Lower bounds from spin-reflection positivity for an open chain of 6 sites in the Hubbard model

The six sites have one orbital each, and the five bonds are 1–2–3–4–5–6. The Hamiltonian is H = −Σ tᵢⱼhᵢⱼ + U Σ nᵢ↑nᵢ↓, where hᵢⱼ = Σσ (c†ᵢσ cⱼσ + h.c.) hops along a bond. The hopping tᵢⱼ is 0.3 on 2–3 and 4–5, and 1 on the other bonds, with U = 2.

E(M) is the lowest energy of this finite lattice model with six electrons and Sᶻ = M, that is, with total spin at least M. We certify these energies and the spin gap.

Bounds are rounded outwards (lower ones down, upper ones up), unless marked ≈. Differences and percentages come from the printed numbers, and errors marked < are rounded up.

Sites 1, 3 and 5 form one sublattice, against three in the other, and we start from half the difference, M = 0. Exchange particles and holes for the down spins, with a sign on one sublattice. A state becomes a 20×20 matrix W, indexed by the occupations a of three up electrons and b of three down holes. H acts as L(W) = TW + WT + D∘W, where T is the spinless hopping, ∘ multiplies entries, and D(a, b) = 6 − 2a·b. The cross term is minus a Gram matrix.

Replacing a Hermitian W by |W| can't raise that term and changes no other, so some lowest state has W₀ ⪰ 0 (Lieb). If W ≻ 0 and L(W) ⪰ eW, then E(0) tr(W₀W) = tr(W₀L(W)) ≥ e tr(W₀W). This matrix form of Barta's bound needs only 20×20 factorizations for 400 amplitudes. The one-electron levels are ±1.222, ±1.022 and ±0.800. W = 1 has L(W) = 2T, so the lowest three give e ≈ 2×(−3.044) = −6.088. The best determinant found gives −3.09065 and a converged Lanczos vector −3.77828. Errors below are measured from the latter, as shares of the correlation energy between the two, 0.68763.

The matrix exp(−βT) is a projected spin-density-wave state, and multiplying its entries by exp(−gD), a Gutzwiller factor, keeps it positive. With tr W² = 1 and δ = 10⁻⁷ added to the diagonal, the largest e and the Rayleigh quotient bracket E(0) (a dash is below −100):

β | g = 0 | g = 0.05 | g = 0.1 | g = 0.2 | g = 0.3
0.3 | [−4.73, −1.8] | [−4.9, −1.7] | [−5.0, −1.6] | [−5.1, −1.3] | [−5.3, −1.1]
0.5 | [−4.19, −2.7] | [−4.32, −2.5] | [−4.44, −2.4] | [−4.66, −2.1] | [−4.9, −1.8]
0.7 | [−3.830, −3.19] | [−3.97, −3.12] | [−4.10, −3.01] | [−4.35, −2.7] | [−4.59, −2.4]
1.5 | [−59, −3.32] | [−22, −3.51] | [−11.2, −3.64] | [−3.822, −3.713] | [−4.10, −3.58]
3 | [–, −3.10] | [−48, −3.36] | [−21, −3.55] | [−6.3, −3.759] | [−4.67, −3.731]
10 | [–, −3.08] | [−58, −3.35] | [−42, −3.54] | [−24, −3.756] | [−16, −3.734]

The best lower bound here, at β = 1.5 and g = 0.2, errs by 6.4%, and the best upper bound, at β = 3 and g = 0.2, by 2.8%. The latter state's own lower bound is worse than that of W = 1. Lanczos vectors grown from W = 1 needn't be positive, so δ is tuned for their lower bounds.

steps | least eigenvalue of W | δ | E(0) ≥ | error | E(0) ≤ | error
4 | −0.009 | 0.3 | −4.17 | 57% | −3.535 | 35%
8 | −4×10⁻⁴ | 0.003 | −3.806 | 4.0% | −3.77818 | 0.015%
12 | 4×10⁻⁶ | 10⁻⁴ | −3.77866 | 0.055% | −3.77828 | <0.002%

After 31 Lanczos steps, W's eigenvalues begin 0.923, 0.221, 0.216, 0.210 and 0.052. With δ = 10⁻⁷ it proves −3.77829 ≤ E(0) ≤ −3.77828, in <0.01 s. Other sectors go the same way.

M | size of W | free electrons | E(M) ≥ | E(M) ≤ | E(M) − E(M − 1)
0 | 20 | −6.088 | −3.7783 | −3.7782 | –
1 | 15 | −4.488 | −2.6210 | −2.6209 | [1.1572, 1.1574]
2 | 6 | −2.444 | −1.3664 | −1.3663 | [1.2545, 1.2547]
3 | 1 | 0.000 | 0.0000 | 0.0000 | [1.3663, 1.3664]

So the ground state is a singlet, and the lowest state of higher spin is 1.1572 to 1.1574 above it, against 1.600 for free electrons.